Bounding an observable with 2-RDM conditions: 7 electrons in 6 orbitals of the radical ClC1=[C]CN1

The radical C₃H₃ClN (SMILES ClC1=[C]CN1, with its heavy atoms numbered from the left). Bond lengths in Å: C3–C4 1.52; C4–H7 1.09. We keep 7 electrons in 6 localized ROHF/6-31G* orbitals of the doublet, and freeze the other 38. Filled in the mean field: 1 = σ(C3–C4), 2 = σ(C4–H7), 3 = sp(N). Half filled: 4 = sp(C3). Empty: 5 = σ*(C3–C4), 6 = σ*(C4–H7).

H = Σ h_pq E_pq + ½ Σ (pq|rs)(E_pq E_rs − δ_qr E_ps), where E_pq = a_p†a_q + b_p†b_q, and a and b annihilate up and down electrons. Our bounds are for this finite model, defined by these rounded integrals, with h_pq = h_qp, (pq|rs) = (qp|rs) = (rs|pq) and all others zero. Repulsion integrals under 10 were replaced by their mean field. All energies are in millihartree.
h11 = −3159, h22 = −2916, h33 = −2501, h44 = −2278, h55 = −2267, h66 = −2027, h12 = −122, h13 = 36, h14 = 126, h15 = 77, h16 = −45, h23 = 29, h24 = 4, h25 = 83, h26 = −271, h34 = −44, h35 = −46, h36 = 6, h45 = −138, h46 = 1, h56 = 32
(11|11) = 682, (11|22) = 391, (11|33) = 270, (11|44) = 450, (11|55) = 618, (11|66) = 396, (22|22) = 700, (22|33) = 248, (22|44) = 247, (22|55) = 411, (22|66) = 641, (33|33) = 692, (33|44) = 250, (33|55) = 275, (33|66) = 253, (44|44) = 573, (44|55) = 449, (44|66) = 248, (55|55) = 616, (55|66) = 417, (66|66) = 639
(12|12) = 14, (14|14) = 44, (15|15) = 141, (16|16) = 15, (25|25) = 21, (26|26) = 156, (34|34) = 21, (45|45) = 39, (56|56) = 21
(11|12) = 15, (11|13) = −11, (11|14) = −38, (11|15) = 29, (11|25) = −32, (11|26) = 86, (11|34) = 32, (11|35) = 12, (11|45) = 31, (22|12) = 17, (22|14) = −43, (22|15) = −88, (22|16) = 22, (22|35) = 11, (22|36) = −12, (22|45) = 45, (22|56) = −10, (33|14) = −24, (33|15) = −18, (33|26) = 38, (33|34) = −68, (33|36) = 18, (33|45) = 11, (44|14) = 46, (44|15) = 89, (44|25) = −18, (44|26) = 35, (44|34) = 48, (44|45) = −35, (55|12) = 10, (55|13) = −11, (55|14) = −37, (55|15) = 12, (55|25) = −23, (55|26) = 98, (55|34) = 31, (55|45) = 18, (66|12) = 11, (66|13) = −10, (66|14) = −45, (66|15) = −92, (66|16) = 16, (66|35) = 12, (66|36) = −11, (66|45) = 45
(12|16) = 12, (12|25) = −15, (12|56) = −14, (14|15) = 36, (14|26) = −18, (15|26) = −38, (15|34) = 16, (15|45) = −35, (16|25) = −13, (16|56) = −16, (25|56) = 18, (26|45) = 16

We want two-sided bounds on A = E52, the one-electron density matrix element between σ(C4–H7) and σ*(C3–C4), in the lowest doublet. Which conditions matter for it? The variational 2-RDM (two-electron reduced density matrix) lower bound, or bootstrap, is a semidefinite program. Its unknowns are the one- and two-body moments (expectation values), and it minimizes ⟨H⟩ under conditions that the true state meets. The moments that it finds, the minimizer, need not be those of any state. They can be taken real, and averaged over spin rotations. For an open shell, averaging over rotations makes the program smaller but the bound weaker. We start with the sum rules ⟨N⟩ = 7, ⟨E_pq N⟩ = 7⟨E_pq⟩ and ⟨S²⟩ = ¾, and with ⟨O†O⟩ ≥ 0 for every O that removes two electrons (the P condition), adds two (Q) or moves one (G). To bound A, we minimize ⟨A⟩ or ⟨−A⟩ instead, with the ceiling ⟨H⟩ ≤ −11948.59, which is just above the energy of CISD (up to two electrons moved from 222100). We build several such CI states with the help of the exact eigenvector, and pick one with a small error. At each step we try further conditions, going on to larger ones, up to a limit, if none gains much. We shortlist them by their results, and from that list keep the cheapest that narrows the range at least half as much as the best. Tables also give the gain in the energy bound.

For orbital 1, say, α1 = a1†a1, β1 = b1†b1, α1′ = 1 − α1, n1 = E11, m1 = 2 − n1, q1 = n1 − 1, S1 is its spin, and z1, s1 and d1 project on zero, single and double occupation. A configuration lists the number of electrons in each orbital. We compare with a trial state, here the lowest doublet eigenvector, at −11948.851. Its main configurations, with their weights rounded down, are 222100 98.3%, 202102 0.74%, 022120 0.60%, 112111 0.09%, 022210 0.07%, 122020 0.06%. Numbers are computed in floating point unless they are called proved. Proved bounds are rounded outwards. Unproved energies and gains can be off by 1 in their last digit, as we round them so that they add up. Working uses the printed numbers, an expectation value given without working uses the unrounded moments, and a 0 may be a small number rounded.

The trial state has ⟨A⟩ = −0.0037. Adding λA to H, made Hermitian, would change its energy by λ⟨A⟩ − ½χλ² to second order, with χ = 1.03 per hartree. So actual states with a small extra energy g can shift ⟨A⟩ by about √(2χg). P, Q and G bound the energy by −11950.473, which is g = 1.883 below the ceiling, and that suggests a range of ±0.0623. Diagonalizing H + λA for all λ shows that actual doublet states within that g shift it by −0.0620 and +0.0622 at most.

Step 1. The range is −0.0653 to 0.0597, a width of 0.1250. We always look at the end that is further from the trial state's value. Here that is the upper end, the minimizer of ⟨−A⟩. We show a few of the moments, rounded, in units of 10⁻⁴. We mostly pick ones that differ a lot from the trial state's, or that A or a test below depends on.
moment | meaning | trial state | minimizer
d6 | σ*(C4–H7) doubly occupied | 76 | 82
S2·S4 | spin correlation of σ(C4–H7) and sp(C3) | 0 | −35
S2·S5 | spin correlation of σ(C4–H7) and σ*(C3–C4) | 2 | −12
S4·S6 | spin correlation of sp(C3) and σ*(C4–H7) | 0 | 26
E52 | an electron from σ(C4–H7) to σ*(C3–C4) | −37 | 597
E62² | a pair from σ(C4–H7) to σ*(C4–H7) | −1731 | −1775
E62E65 | electrons from σ(C4–H7) to σ*(C4–H7) and from σ*(C3–C4) to σ*(C4–H7) | 3 | −54
Against the trial state, the minimizer changes the terms of H that move no electrons by +3.49. Among the others, it saves most on moving a pair from σ(C4–H7) to σ*(C4–H7) (−0.68), then a pair from σ(C3–C4) to σ*(C3–C4) (−0.58), then two electrons from σ(C3–C4) and sp(C3) to σ*(C3–C4) (−0.39).

In the first two steps we search separately for broken equations ⟨[H, E_pq]⟩ = 0, and may reserve a numbered test for one of them, even if other kinds of test promise more. To find the other numbered tests, we scan thousands of simple inequalities at the minimizer, and pick a few that it breaks, favouring short ones with a large estimated gain.

(1) An eigenstate's energy doesn't change to first order when σ*(C3–C4) is rotated into σ(C4–H7), so ⟨[H, E25]⟩ = 0. We write out the commutator's largest terms, with the moments as plain numbers, and add the others last.
⟨[H, E25]⟩ = ⟨−985 E52 − 39 E42E54 − 2 − 64 m1 + 32 m1n5 − 116 E52E62 + 23 E52² + …⟩ = −985(0.0597) − 39(−0.0548) − 2 − 64(0.0171) + 32(0.0319) − 116(−0.0065) + 23(−0.0318) + (−0.35) ≈ −59.07, which is impossible.

(2) While σ(C4–H7) holds one electron, the other orbitals have spin 0 or 1, to make ½ in all. Then S2·S = ½(S² + S2² − (S − S2)²) is ¾ or −¼. So S2·S ≥ −¼ s2.
⟨S2·S⟩ = ⟨¾ s2 + S1·S2 + S2·S3 + S2·S4 + S2·S5 + S2·S6⟩ = ¾(28) + (−5) + 0 + (−35) + (−12) + (−7) = −38
⟨¼ s2 + S2·S⟩ = ¼(28) + (−38) = −31, which is impossible. The trial state gives 4.

(3) The spin of sp(C3) can couple to σ*(C4–H7) only while that holds one electron, and S4·S6 is −¾ in a singlet and ¼ in a triplet. So S4·S6 ≤ ¼ s6.
⟨¼ s6 − S4·S6⟩ = ¼(10) − 26 = −23.5, which is impossible. The trial state gives 3.4.

Erdahl's T1 condition is ⟨O†O + OO†⟩ ≥ 0 for any sum O of products of three annihilators. The three-body terms cancel. T2 is like T1, but for products of a creator followed by two annihilators. Braces limit O to some orbitals. Three sets in braces give the orbitals for each of O's three factors. Doublet or quartet limits O to that spin. We can ask that a few orbitals have a positive reduced density matrix, with only the electron numbers and spins that the other orbitals can complete. Its higher moments are new unknowns, shared with any other condition on those orbitals. The Brillouin conditions are ⟨[H, E_pq]⟩ = 0, which holds in any eigenstate.
A condition's cost is its number of Lagrange multipliers: one for an equation or inequality, and r(r + 1)/2 for each spin block with r rows, which makes 2034 for P, Q and G.
To search for good orbitals for a type of condition, we estimate the gains of many choices for the end that we look at, solve with up to three of the most promising, and list the best for that end. Other candidates may just take the orbitals of a numbered test. In all we solve with 16 conditions, and list 9.
condition | cost | energy gain | least ⟨A⟩ | greatest ⟨A⟩ | width
(1) alone | 1 | 0.000 | −0.0151 | 0.0103 | 0.0254
(2) alone | 1 | 0.002 | −0.0653 | 0.0596 | 0.1249
(2) for every choice of orbitals | 6 | 0.002 | −0.0653 | 0.0596 | 0.1249
quartet T2 on {1,2,5,6}†{2}{6} | 10 | 0.006 | −0.0648 | 0.0590 | 0.1238
Brillouin conditions | 15 | 0.000 | −0.0116 | 0.0067 | 0.0183
density matrix of {4,6} | 15 | 0.001 | −0.0653 | 0.0597 | 0.1250
T1 on {2,5,6} | 37 | 0.107 | −0.0631 | 0.0583 | 0.1214
T2 on {1,5,6}†{6}{1,2,6} | 141 | 0.118 | −0.0647 | 0.0583 | 0.1230
T1 on {2,6}{1,2,5}{2,5,6} | 146 | 0.337 | −0.0599 | 0.0533 | 0.1132
The Brillouin conditions close 0% of the energy gap, but 85% of the range. We keep (1) alone.

Step 2. We look at the upper end, the minimizer of ⟨−A⟩.
moment | meaning | trial state | minimizer
S1·S4 | spin correlation of σ(C3–C4) and sp(C3) | 0 | 13
S2·S4 | spin correlation of σ(C4–H7) and sp(C3) | 0 | −23
E51 | an electron from σ(C3–C4) to σ*(C3–C4) | 7 | −204
E52 | an electron from σ(C4–H7) to σ*(C3–C4) | −37 | 103
E61E52 | electrons from σ(C3–C4) to σ*(C4–H7) and from σ(C4–H7) to σ*(C3–C4) | 41 | 394

(4) An eigenstate's energy doesn't change to first order when σ(C3–C4) is rotated into σ*(C3–C4), so ⟨[H, E51]⟩ = 0.
⟨[H, E51]⟩ = ⟨1152 E51 − 4 − 168 n6 + 161 m2 − 17 E51² − 49 E51E54 − 125 E62 + …⟩ = 1152(−0.0204) − 4 − 168(0.0184) + 161(0.0186) − 17(−0.1586) − 49(0.0295) − 125(−0.0086) + 2.98 ≈ −22.29, which is impossible.

(5) W = S1·S2 − 3 S1·S4 vanishes unless σ(C3–C4) has an unpaired electron. If only orbital 2 has one too, W ≥ −¾, and if only 4 has, W ≥ −¾. If both have, W is −½ in the quartet and ½ ± ½√13 in the doublets. So, rounding down, W ≥ −(11/8) s1.
⟨(11/8) s1 + S1·S2 − 3 S1·S4⟩ = (11/8)(21) + (−9) − 3(13) ≈ −19.1, which is impossible. The trial state gives 23.3.

T2′ extends T2 by letting each of its two squares add its own single annihilators, on any of the same orbitals, to O.
We solve with 14 conditions, and list 8.
condition | cost | energy gain | least ⟨A⟩ | greatest ⟨A⟩ | width
(4) alone | 1 | 0.000 | −0.0143 | 0.0095 | 0.0238
Brillouin conditions | 15 | 0.000 | −0.0116 | 0.0067 | 0.0183
quartet T2 on {2,5,6} | 45 | 0.031 | −0.0149 | 0.0097 | 0.0246
density matrix of {1,2,4} | 104 | 0.004 | −0.0150 | 0.0099 | 0.0249
(5) for every choice of orbitals | 120 | 0.001 | −0.0151 | 0.0102 | 0.0253
doublet T1 on {1,2}{5,6}{1,2,5,6} | 136 | 0.324 | −0.0144 | 0.0077 | 0.0221
T1 on {1,2}{2,6}{4,5,6} | 218 | 0.265 | −0.0144 | 0.0076 | 0.0220
T2′ on {1,2,5,6}†{6}{2,6} | 220 | 0.098 | −0.0151 | 0.0090 | 0.0241
We keep the Brillouin conditions.

Step 3. We look at the upper end, the minimizer of ⟨−A⟩. The unit is now 10⁻⁵.
moment | meaning | trial state | minimizer
m1n5 | holes in σ(C3–C4) times electrons in σ*(C3–C4) | 2839 | 3277
n5n6 | electrons in σ*(C3–C4) times electrons in σ*(C4–H7) | 136 | 991
S2·S4 | spin correlation of σ(C4–H7) and sp(C3) | −1 | −152
E52 | an electron from σ(C4–H7) to σ*(C3–C4) | −373 | 670
E62² | a pair from σ(C4–H7) to σ*(C4–H7) | −17312 | −18223

(6) X = q4 + n5 − m1, the electrons in σ(C3–C4), sp(C3) and σ*(C3–C4) less 3, takes integer values, so X² ≥ X.
⟨X⟩ = ⟨q4 + n5 − m1⟩ = 179 + 1752 − 1772 = 159
⟨X²⟩ = ⟨1 + m1 + n5 + 2 z1 − s4 + 2 d5 − 2 m1q4 − 2 m1n5 + 2 q4n5⟩ = 100000 + 1772 + 1752 + 2(800) − 99657 + 2(823) − 2(102) − 2(3277) + 2(−128) = 99
⟨½X(X − 1)⟩ = ½(99) − ½(159) = −30, which is impossible. The trial state gives 19.3.

(7) An odd number of electrons in σ(C4–H7), σ*(C3–C4) and σ*(C4–H7) leaves a net spin. With Y = m2 + n5 − n6 − 1 and T = S2 − S5 + S6, Y + 2Tz is odd, so its square is at least 1, and averaging over rotations gives 3Y² + 4T² ≥ 3.
⟨Y²⟩ = ⟨1 − m2 − n5 + 3 n6 + 2 z2 + 2 d5 + 2 d6 + 2 m2n5 − 2 m2n6 − 2 n5n6⟩ = 100000 − 1984 − 1752 + 3(1908) + 2(891) + 2(823) + 2(918) + 2(871) − 2(3721) − 2(991) = 99570
⟨T²⟩ = ⟨¾ s2 + ¾ s5 + ¾ s6 − 2 S2·S5 + 2 S2·S6 − 2 S5·S6⟩ = ¾(202) + ¾(106) + ¾(72) − 2(61) + 2(−56) − 2(−35) = 121
⟨3Y² + 4T² − 3⟩ = 3(99570) + 4(121) − 300000 = −806, which is impossible. The trial state gives 809.

A triangle inequality says that the probabilities of an occupation pattern on three spin orbitals and of its opposite have a nonnegative sum.
We solve with 16 conditions, and list 8.
condition | cost | energy gain | least ⟨A⟩ | greatest ⟨A⟩ | width
(6) alone | 1 | 0.000 | −0.0116 | 0.0066 | 0.0182
(7) alone | 1 | 0.000 | −0.0116 | 0.0066 | 0.0182
density matrix of {5,6} | 15 | 0.000 | −0.0116 | 0.0066 | 0.0182
(6) for every choice of orbitals | 20 | 0.000 | −0.0116 | 0.0066 | 0.0182
T2 on {5,6} | 39 | 0.000 | −0.0116 | 0.0066 | 0.0182
T2′ on {5,6} | 81 | 0.000 | −0.0116 | 0.0066 | 0.0182
T1 on {1,2,5,6} | 220 | 0.397 | −0.0105 | 0.0040 | 0.0145
all triangle inequalities | 440 | 0.020 | −0.0116 | 0.0066 | 0.0182
We keep T1 on {1,2,5,6}.

Step 4. We look at the upper end, the minimizer of ⟨−A⟩. The unit is now 10⁻⁴.
moment | meaning | trial state | minimizer
S4·S5 | spin correlation of sp(C3) and σ*(C3–C4) | 0 | −20
S4·S6 | spin correlation of sp(C3) and σ*(C4–H7) | 0 | 32
E52 | an electron from σ(C4–H7) to σ*(C3–C4) | −37 | 40
E62² | a pair from σ(C4–H7) to σ*(C4–H7) | −1731 | −1784
E42E54 | electrons from σ(C4–H7) to sp(C3) and from sp(C3) to σ*(C3–C4) | 16 | −716

(8) This tests the amplitude for moving an electron from σ(C4–H7) to σ*(C3–C4) with the T2 operators u = b5†a2a6, v = b6†a2a5 and w = b4†a4a6, writing (u,v) for ⟨u†v + vu†⟩.
(u,u) = ⟨α2β5′α6 + α2′β5α6′⟩ = ⟨½ n6 + ¼ m2n5 − ¼ m2n6 − ¼ n5n6 + ⅓ S2·S5 + ⅓ S2·S6 + ⅓ S5·S6⟩ = ½(181) + ¼(80) − ¼(350) − ¼(80) + ⅓(6) + ⅓(−6) + ⅓(−11) ≈ −0.7, which is already impossible
(v,v) = ⟨α2α5β6′ + α2′α5′β6⟩ = ⟨½ n5 − ¼ m2n5 + ¼ m2n6 − ¼ n5n6 + ⅓ S2·S5 + ⅓ S2·S6 + ⅓ S5·S6⟩ = ½(169) − ¼(80) + ¼(350) − ¼(80) + ⅓(6) + ⅓(−6) + ⅓(−11) ≈ 128
(w,w) = ⟨α4β4′α6 + α4′β4α6′⟩ = ⟨½ s4 + ⅔ S4·S6⟩ = ½(9948) + ⅔(32) ≈ 4995
(u,v) = ⟨−a6†b6†b5a5⟩ = ⟨−½ E65²⟩ = −½(23) = −11.5
(u,w) = ⟨−a4†b5†b4a2⟩ = ⟨−⅙ E52 − ⅙ E52q4 − ⅓ E42E54⟩ = −⅙(40) − ⅙(−1) − ⅓(−716) ≈ 232
(v,w) = 0
For O = 20u + 2v − w, (O,O) = 400(−0.7) + 4(128) + 4995 + 80(−11.5) − 40(232) − 4(0) = −4973, which is impossible. The trial state gives 5160.

(9) While sp(C3) holds one electron, the other orbitals have spin 0 or 1, to make ½ in all. Then S4·S = ½(S² + S4² − (S − S4)²) is ¾ or −¼. So S4·S ≤ ¾ s4.
⟨S4·S⟩ = ⟨¾ s4 + S1·S4 + S2·S4 + S3·S4 + S4·S5 + S4·S6⟩ = ¾(9948) + 0 + 5 + (−3) + (−20) + 32 = 7475
⟨¾ s4 − S4·S⟩ = ¾(9948) − 7475 = −14, which is impossible. The trial state gives 0.2.

We solve with 20 conditions, and list 10. From a long list like this one we also drop some at random, but never the best of all for that end.
condition | cost | energy gain | least ⟨A⟩ | greatest ⟨A⟩ | width
(9) alone | 1 | 0.129 | −0.0103 | 0.0037 | 0.0140
(8) alone | 1 | 0.000 | −0.0105 | 0.0036 | 0.0141
(9) for every choice of orbitals | 6 | 0.129 | −0.0103 | 0.0036 | 0.0139
T2 on {4,5,6}†{2,4}{5,6} | 378 | 0.184 | −0.0100 | 0.0029 | 0.0129
density matrices of {1,4,6}, {2,4,5}, {2,4,6} and {4,5,6} | 416 | 0.194 | −0.0098 | 0.0028 | 0.0126
T2′ on {1,3,4,5}†{6}{2,5} | 442 | 0.117 | −0.0103 | 0.0030 | 0.0133
doublet T1 on {1,2,6}{2,4,6}{4,5,6} | 465 | 0.447 | −0.0091 | 0.0020 | 0.0111
T1 on {1,2,4,5,6} | 875 | 0.787 | −0.0081 | 0.0009 | 0.0090
T2 on {1,2,4,5,6}†{2,6}{2,5,6} | 940 | 0.390 | −0.0098 | 0.0025 | 0.0123
T2′ on {1,4,5,6}†{2,6}{2,5,6} | 981 | 0.342 | −0.0099 | 0.0026 | 0.0125
We keep doublet T1 on {1,2,6}{2,4,6}{4,5,6}.

Step 5. We look at the upper end, the minimizer of ⟨−A⟩.
moment | meaning | trial state | minimizer
m1n5 | holes in σ(C3–C4) times electrons in σ*(C3–C4) | 284 | 297
m2n5 | holes in σ(C4–H7) times electrons in σ*(C3–C4) | 17 | 47
n5n6 | electrons in σ*(C3–C4) times electrons in σ*(C4–H7) | 14 | 50
E52 | an electron from σ(C4–H7) to σ*(C3–C4) | −37 | 20
E51E54 | electrons from σ(C3–C4) to σ*(C3–C4) and from sp(C3) to σ*(C3–C4) | 250 | 306

(10) This tests the amplitude for moving two electrons from σ(C3–C4) and sp(C3) to σ*(C3–C4) with the T1 operators u = a1a5b5, v = a4b4a5 and w = a1b1a4.
(u,u) = ⟨α1α5β5 + α1′α5′β5′⟩ = ⟨½ m1 + d5 − ½ m1n5⟩ = ½(162) + 70 − ½(297) = 2.5
(v,v) = ⟨α4β4α5 + α4′β4′α5′⟩ = ⟨½ − ½ q4 − ½ s4 + ½ q4n5⟩ = 5000 − ½(7) − ½(9978) + ½(−1) = 7
(w,w) = ⟨α1β1α4 + α1′β1′α4′⟩ = ⟨½ − ½ m1 + ½ q4 + z1 − ½ m1q4⟩ = 5000 − ½(162) + ½(7) + 71 − ½(13) = 4987
(u,v) = ⟨−a1†b5†b4a4⟩ = ⟨−½ E14E54⟩ = −½(2) = −1
(u,w) = ⟨−a5†b5†b1a4⟩ = ⟨−½ E51E54⟩ = −½(306) = −153
(v,w) = ⟨−a5†b4†b1a1⟩ = ⟨−½ E41E51⟩ = −½(−326) = 163
For O = 20u − 13v + w, (O,O) = 400(2.5) + 169(7) + 4987 − 520(−1) + 40(−153) − 26(163) = −2668, which is impossible. The trial state gives 948.

We solve with 30 conditions, and list 10.
condition | cost | energy gain | least ⟨A⟩ | greatest ⟨A⟩ | width
(10) with any coefficients | 6 | 0.059 | −0.0091 | 0.0018 | 0.0109
quartet T2 on {1,4,5} | 45 | 0.028 | −0.0089 | 0.0020 | 0.0109
(10) for every choice of orbitals | 120 | 0.059 | −0.0091 | 0.0018 | 0.0109
doublet T2 on {1,5}†{1,4,5}{1,4,5} | 171 | 0.077 | −0.0089 | 0.0019 | 0.0108
density matrix of {1,2,4,5} | 846 | 0.397 | −0.0079 | 0.0007 | 0.0086
T1 on {1,2,4,5,6} | 875 | 0.340 | −0.0081 | 0.0009 | 0.0090
density matrices of {1,2,4,5} and {1,4,5,6} | 1692 | 0.439 | −0.0077 | 0.0004 | 0.0081
all of T1 | 2695 | 0.454 | −0.0077 | 0.0004 | 0.0081
T2′ on {1,2,4,5} | 2928 | 0.299 | −0.0083 | 0.0013 | 0.0096
T2 on {1,2,4,5,6}†{1,2,4,5}{1,2,4,5,6} | 8535 | 0.510 | −0.0074 | 0.0000 | 0.0074
We keep the density matrix of {1,2,4,5}.

Step 6. We look at the upper end, the minimizer of ⟨−A⟩. The unit is now 10⁻⁵.
moment | meaning | trial state | minimizer
n5n6 | electrons in σ*(C3–C4) times electrons in σ*(C4–H7) | 136 | 261
S4·S6 | spin correlation of sp(C3) and σ*(C4–H7) | −1 | 16
S5·S6 | spin correlation of σ*(C3–C4) and σ*(C4–H7) | −54 | −87
E52 | an electron from σ(C4–H7) to σ*(C3–C4) | −373 | 72
E62² | a pair from σ(C4–H7) to σ*(C4–H7) | −17312 | −17502

(11) Let T = S3 + S4, the spin of sp(N) and sp(C3), and R = S − T. They must couple to spin ½, so T·S = ½(S² + T² − R²) is 0 if T² = 0, and otherwise has these ranges: T² = ¾, −¼ to ¾; T² = 2, −½ to 1. So T² − T·S ≥ 0.
⟨T·R⟩ = ⟨S1·S3 + S2·S3 + S3·S5 + S3·S6 + S1·S4 + S2·S4 + S4·S5 + S4·S6⟩ = 0 + 1 + 2 + 6 + (−1) + (−5) + 1 + 16 = 20
With T·S = T² + T·R, ⟨T² − T·S⟩ = ⟨−T·R⟩ = −20, which is impossible. The trial state gives 2.1.

We solve with 18 conditions, and list 10.
condition | cost | energy gain | least ⟨A⟩ | greatest ⟨A⟩ | width
(11) alone | 1 | 0.029 | −0.0079 | 0.0007 | 0.0086
(11) for every choice of orbitals | 15 | 0.029 | −0.0079 | 0.0007 | 0.0086
quartet T2 on {2,4,5,6}†{1,3,5,6}{2,3,5,6} | 820 | 0.027 | −0.0078 | 0.0006 | 0.0084
density matrix of {1,2,5,6} | 846 | 0.166 | −0.0072 | −0.0002 | 0.0070
T1 on {1,2,4,5,6} | 875 | 0.055 | −0.0077 | 0.0004 | 0.0081
T1 on {1,5}{1,2,5,6}{2,3,4,5,6} | 1008 | 0.029 | −0.0077 | 0.0004 | 0.0081
density matrices of {1,2,5,6} and {2,4,5,6} | 1692 | 0.221 | −0.0069 | −0.0004 | 0.0065
all of T1 | 2695 | 0.133 | −0.0073 | 0.0001 | 0.0074
quartet T2 | 4095 | 0.156 | −0.0072 | −0.0001 | 0.0071
T2 on {1,2,3,4,5,6}†{2,5,6}{1,2,3,4,5,6} | 15831 | 0.181 | −0.0070 | −0.0003 | 0.0067
We keep the density matrix of {1,2,5,6}.

For comparison, we add whole conditions to P, Q and G in place of ours.
condition | cost | energy gap | width | width with the Brillouin conditions too
all of T1 | 2695 | 0.324 | 0.0694 | 0.0081
all of T2′ | 30201 | 0.025 | 0.0485 | 0.0051

For the member of the multiplet with Sz = S, which S₊ annihilates, instead of the average over rotations, P, Q and G alone would cost 5772 and leave an energy gap of 1.098.

For the conditions that we kept, the Lagrange multipliers write A and −A as constants plus terms with nonnegative expectation values (sum-of-squares certificates, too long to print). Rounding them and the trial state, checking in exact arithmetic and rounding the result outwards proves −0.0073 ≤ ⟨A⟩ ≤ −0.0001.